Ising network of six spins with a mode that stretches three bonds

With Pauli matrices X, Y, Z, and no cut-off on the quanta, whose energy is the unit,
H = h + a†a + gV(a + a†), g = 0.8,
h = X₁ + X₂ + X₃ + X₄ + X₅ + X₆ + 0.25(Z₁Z₂ + Z₁Z₃ + Z₁Z₅ + Z₂Z₃ + Z₂Z₄ + Z₂Z₆ + Z₃Z₄ + Z₃Z₅ + Z₃Z₆ + Z₄Z₅ + Z₅Z₆),
V = Z₁Z₃ + Z₂Z₆ + Z₄Z₅.
Enclose the lowest energy E.

Bounds are rounded outwards (lower ones down, upper ones up). Gaps come from the printed numbers.

h has the lowest level −6.151. With |A|² = A†A, dropping |a + gV|² leaves h − 0.64V² ≥ −9.100, where
V² = 3 + 2(Z₁Z₂Z₃Z₆ + Z₁Z₃Z₄Z₅ + Z₂Z₄Z₅Z₆).
The bound ignores the commutators
C = [h, V] = −2i(Y₁Z₃ + Z₁Y₃ + Y₂Z₆ + Z₂Y₆ + Y₄Z₅ + Z₄Y₅),
D = [V, C] = −4(X₁ + X₂ + X₃ + X₄ + X₅ + X₆),
C†C = 24 + 8(X₁X₃ + X₂X₆ + X₄X₅) + 8(Y₁Y₂Z₃Z₆ + Y₁Z₂Z₃Y₆ + Z₁Y₂Y₃Z₆ + Z₁Z₂Y₃Y₆ + Y₁Z₃Y₄Z₅ + Y₁Z₃Z₄Y₅ + Z₁Y₃Y₄Z₅ + Z₁Y₃Z₄Y₅ + Y₂Y₄Z₅Z₆ + Y₂Z₄Y₅Z₆ + Z₂Y₄Z₅Y₆ + Z₂Z₄Y₅Y₆).

Eigenstates have ⟨[H, Va]⟩ = ⟨(C − V)a − gV²⟩ = 0. Adding cg times this and its adjoint turns the square into |a + g(1 − c)V − gcC|², and leaves h − g²[(1 + c²)V² − c(1 − c)D + c²C†C]. Its lowest level, a lower bound on E for any c, is at least −8.814 at c = 0.03, −8.672 at 0.05, −8.507 at 0.1, −8.673 at 0.15 and −9.330 at 0.2 (near the best of eleven values tried, 20 ms in all). For c = 0.1 the operator is
h − 0.6464V² + 0.0576D − 0.0064C†C = −2.0928 + 0.7696(X₁ + X₂ + X₃ + X₄ + X₅ + X₆) + 0.25(Z₁Z₂ + Z₁Z₃ + Z₁Z₅ + Z₂Z₃ + Z₂Z₄ + Z₂Z₆ + Z₃Z₄ + Z₃Z₅ + Z₃Z₆ + Z₄Z₅ + Z₅Z₆) − 0.0512(X₁X₃ + X₂X₆ + X₄X₅) − 0.0512(Y₁Y₂Z₃Z₆ + Y₁Z₂Z₃Y₆ + Z₁Y₂Y₃Z₆ + Z₁Z₂Y₃Y₆ + Y₁Z₃Y₄Z₅ + Y₁Z₃Z₄Y₅ + Z₁Y₃Y₄Z₅ + Z₁Y₃Z₄Y₅ + Y₂Y₄Z₅Z₆ + Y₂Z₄Y₅Z₆ + Z₂Y₄Z₅Y₆ + Z₂Z₄Y₅Y₆) − 1.2928(Z₁Z₂Z₃Z₆ + Z₁Z₃Z₄Z₅ + Z₂Z₄Z₅Z₆).

The adiabatic bound works with the coordinate q = (a + a†)/2 instead. The zero-point energy of an oscillator of frequency κ gives a†a ≥ (1 − κ²)q² − (1 − κ)/2, and what is left can be minimized at each q. The lowest level of h + 1.6qV is concave in q, so it lies above its chords, and its slope is at most 4.8 in size. At q = −2.8, −2.4, …, 2.8 it is at least −14.578, −12.828, −11.142, −9.555, −8.132, −6.979, −6.262, −6.151, −6.68, −7.716, −9.082, −10.647, −12.332, −14.088, −15.889. With κ = 0.05 the worst piece is −3.552 − 4.39q + 0.9975q² − 0.475, at q ≈ 2.201, so E ≥ −8.858. A finer and wider grid gives −8.850 at κ = 0.05, and a coherent state at q = 2.2 gives E ≤ −8.362.

Ritz gives −6.625 with 1 quantum, −7.010 with 2, −7.668 with 4, −8.275 with 8 and −8.40505 with 16. From below, E ≥ x if every 64×64 pivot Fₙ = h + n − x − (n + 1)g²VFₙ₊₁⁻¹V is positive, where a completed square shows Fₙ ≥ n/2 for large n. With that and Ritz at 39 quanta, E is in [−8.4052436, −8.4052435] (0.1 s). Relative to the shift from h's level (≈ 2.25) the gaps are 31% (square), 4.5% (commutator) and 20% (adiabatic).

uncertified means | h | V² | D | C†C
lowest level at c = 0 | −5.06 | 6.31 | 17.10 | 23.72
at c = 0.1 | −3.95 | 7.68 | 10.49 | 31.83
Ritz state, with ⟨a†a⟩ ≈ 4.7 | −3.64 | 7.89 | 9.01 | 37.76

As g varies, with the lower bounds on the left:
g | square | commutator (c) | adiabatic (κ) | E | coherent state
0.2 | −6.280 | −6.204 (0.15) | −6.258 (0.85) | [−6.183, −6.182] | −6.156
0.4 | −6.702 | −6.391 (0.15) | −6.468 (0.55) | [−6.301, −6.300] | −6.188
0.6 | −7.551 | −6.896 (0.15) | −7.055 (0.15) | [−6.733, −6.732] | −6.591
0.8 | −9.100 | −8.507 (0.1) | −8.850 (0.05) | [−8.406, −8.405] | −8.362
1.2 | −15.290 | −15.115 (0.05) | −15.569 (0) | [−15.076, −15.075] | −15.066
1.6 | −25.095 | −25.014 (0.02) | −25.489 (0) | [−24.991, −24.990] | −24.987